TM gap above band 2 of a rectangular photonic crystal of round rods, with plane group pg

Light in the plane of an infinite crystal obeys −∇²E = (2πν)² εE, for the field perpendicular to the plane, where ν is 1 over the vacuum wavelength. The cell is spanned by perpendicular vectors of lengths 1 and 1.5. With centres in fractional coordinates, ε = 12 in discs of radius 0.04 centred at (1/4, 0.85) and (3/4, 0.35); ε = 12 in discs of radius 0.09 centred at (0.3, 1/4) and (0.7, 3/4); and ε = 1 elsewhere. Bound max ν₂(k) and min ν₃(k) over the Brillouin zone.

Bounds, including that on |k|, are rounded outwards (lower ones down, upper ones up). So are the percentages that bound gap/midgap, which come from the printed bounds on ν.

Wave vectors are listed in the reciprocal basis, so exp(2πi G·r) is periodic for integers G = (h, j), and |G|² = h² + (4/9)j². The discs fill f = 2×π×0.04²/1.5 ≈ 0.006702 and 2×π×0.09²/1.5 ≈ 0.03393 of the cell. So ε has mean 1.447 and Fourier coefficients 11 × Σ f F S, where F = 2J₁(x)/x at x = 2π|G| × radius, and S is the mean of exp(−2πi G·r) over the centres. These are the first few, with each entry calculated from unrounded values:

G | G² | x | F | S | coefficient
(0, 1) | 4/9 | 0.17, 0.38 | 0.996, 0.982 | 0, 0 | 0
(1, 0) | 1 | 0.25, 0.57 | 0.992, 0.961 | 0, −0.309 | −0.111
(1, 1) | 13/9 | 0.30, 0.68 | 0.989, 0.943 | 0.809 − 0.588i, −0.951 | −0.276 − 0.043i
(0, 2) | 16/9 | 0.34, 0.75 | 0.986, 0.931 | −0.309 + 0.951i, −1 | −0.370 + 0.069i
(1, 2) | 25/9 | 0.42, 0.94 | 0.978, 0.893 | 0, 0.309 | 0.103
(2, 0) | 4 | 0.50, 1.13 | 0.969, 0.848 | −1, −0.809 | −0.328
(0, 3) | 4 | 0.50, 1.13 | 0.969, 0.848 | 0, 0 | 0

Write [g] for a function's matrix in the kept plane waves. Ritz's method, with [ε], gives upper bounds. By Cauchy–Schwarz, multiplication by a positive g is at least the operator that is [1/g]⁻¹ on those waves and 0 on the rest. Apply that to g = c − ε, with a constant c > 12. The omitted waves then decouple and see ε = c. So replacing [ε] by c − [1/g]⁻¹ gives lower bounds, so long as each omitted wave has |k + G|² ≥ cν².

Symmetry and time reversal leave 1/4 of the zone, a quadrilateral with corners Γ = (0, 0), Y = (0, 1/2), X = (1/2, 0) and S = (1/2, 1/2). There |k| ≤ 0.601, so c = (least omitted |G| − 0.601)²/0.7², rounded down, serves up to ν = 0.7. Where a coarse search puts the edges:

waves | next G² | c | ν₂ at (1/4, 0) | ν₃ at (1/2, 3/8) | time
15 | 4 | 3.99 | ≤ 0.480, no lower bound | ≤ 0.556, no lower bound | 5 ms
47 | 97/9 | 14.6 | [0.387, 0.458] | [0.458, 0.551] | 13 ms
133 | 256/9 | 45.7 | [0.4441, 0.4511] | [0.5387, 0.5480] | 83 ms
349 | 676/9 | 132 | [0.4490, 0.4507] | [0.5452, 0.5468] | 0.99 s

With 349 waves, the symmetry points and corners have:

k | vacuum ν² | ν₂ | ν₃
Γ | 0, 4/9 (×2) | [0.439, 0.441] | [0.627, 0.630]
Y | 1/9 (×2), 1 (×2) | [0.269, 0.271] | [0.648, 0.651]
X | 1/4 (×2), 25/36 (×4) | [0.398, 0.400] | [0.572, 0.575]
S | 13/36 (×4) | [0.412, 0.415] | [0.549, 0.552]

The quadratic form is convex in k. So on a triangle, the top Ritz value in the centre's two lowest states is greatest at a corner, and bounds ν₂ from above. Five triangles give ν₂ ≤ 0.4849:

corners | its ν there
Γ, Y, (1/4, 1/4) | 0.4849, 0.2992, 0.4211
Γ, (1/4, 0), (1/4, 1/4) | 0.4521, 0.4620, 0.4324
(1/4, 0), X, (1/4, 1/4) | 0.4605, 0.4471, 0.4527
(1/4, 1/4), Y, S | 0.4254, 0.2864, 0.4707
(1/4, 1/4), X, S | 0.4640, 0.4395, 0.4558

For ν₃, take the lower-bound form, replace it by its tangent in k at the centre, and add a large penalty, of rank two, on its own two lowest states there. The least eigenvalue is then at most ν₃², and concave in k, so it's least at a corner. Five triangles give ν₃ ≥ 0.4677:

corners | its ν there
Γ, Y, (1/4, 1/4) | 0.5784, 0.6228, 0.5918
Γ, X, (1/4, 1/4) | 0.5796, 0.4677, 0.5936
(1/4, 1/4), Y, (1/4, 1/2) | 0.5919, 0.6351, 0.6089
(1/4, 1/4), (1/4, 1/2), S | 0.5963, 0.6032, 0.4979
(1/4, 1/4), X, S | 0.5626, 0.5358, 0.4964

Now bisect the worst cell repeatedly, each half keeping its parent's bound if that is better.

triangles | max ν₂ ≤ | min ν₃ ≥ | gap/midgap ≥ | time
2 + 2 | 0.5038 | 0.4150 | not proved | 0.7 s
5 + 5 | 0.4849 | 0.4677 | not proved | 2.1 s
20 + 20 | 0.4561 | 0.5405 | 16.9% | 9.4 s
80 + 80 | 0.4510 | 0.5448 | 18.8% | 41 s

So 0.4510 < ν < 0.5448 has no TM mode. Conversely ν₂ ≥ 0.4490 at (1/4, 0) and ν₃ ≤ 0.5464 at (1/2, 13/32), which encloses both edges and limits the ratio to 19.6%. Before rounding, the cutoff's uncertainty in those two levels makes up 92% of the enclosures' combined width. Those two Ritz states hold 75% and 22% of their electric energy where ε = 12.

TE modes fill this gap: band 2 runs from below 0.323 at Y to above 0.611 at Γ.

With 147 waves and other sizes:

radius | max ν₂ | min ν₃
0.025, 0.075 | [0.486, 0.499] | [0.569, 0.580]
0.035, 0.085 | [0.455, 0.466] | [0.547, 0.560]
0.045, 0.095 | [0.428, 0.438] | [0.521, 0.535]
0.055, 0.105 | [0.404, 0.414] | [0.493, 0.507]

Raising ε anywhere lowers every frequency, so 0.466 < ν < 0.521 stays free of TM modes even if each radius errs independently by up to 0.005.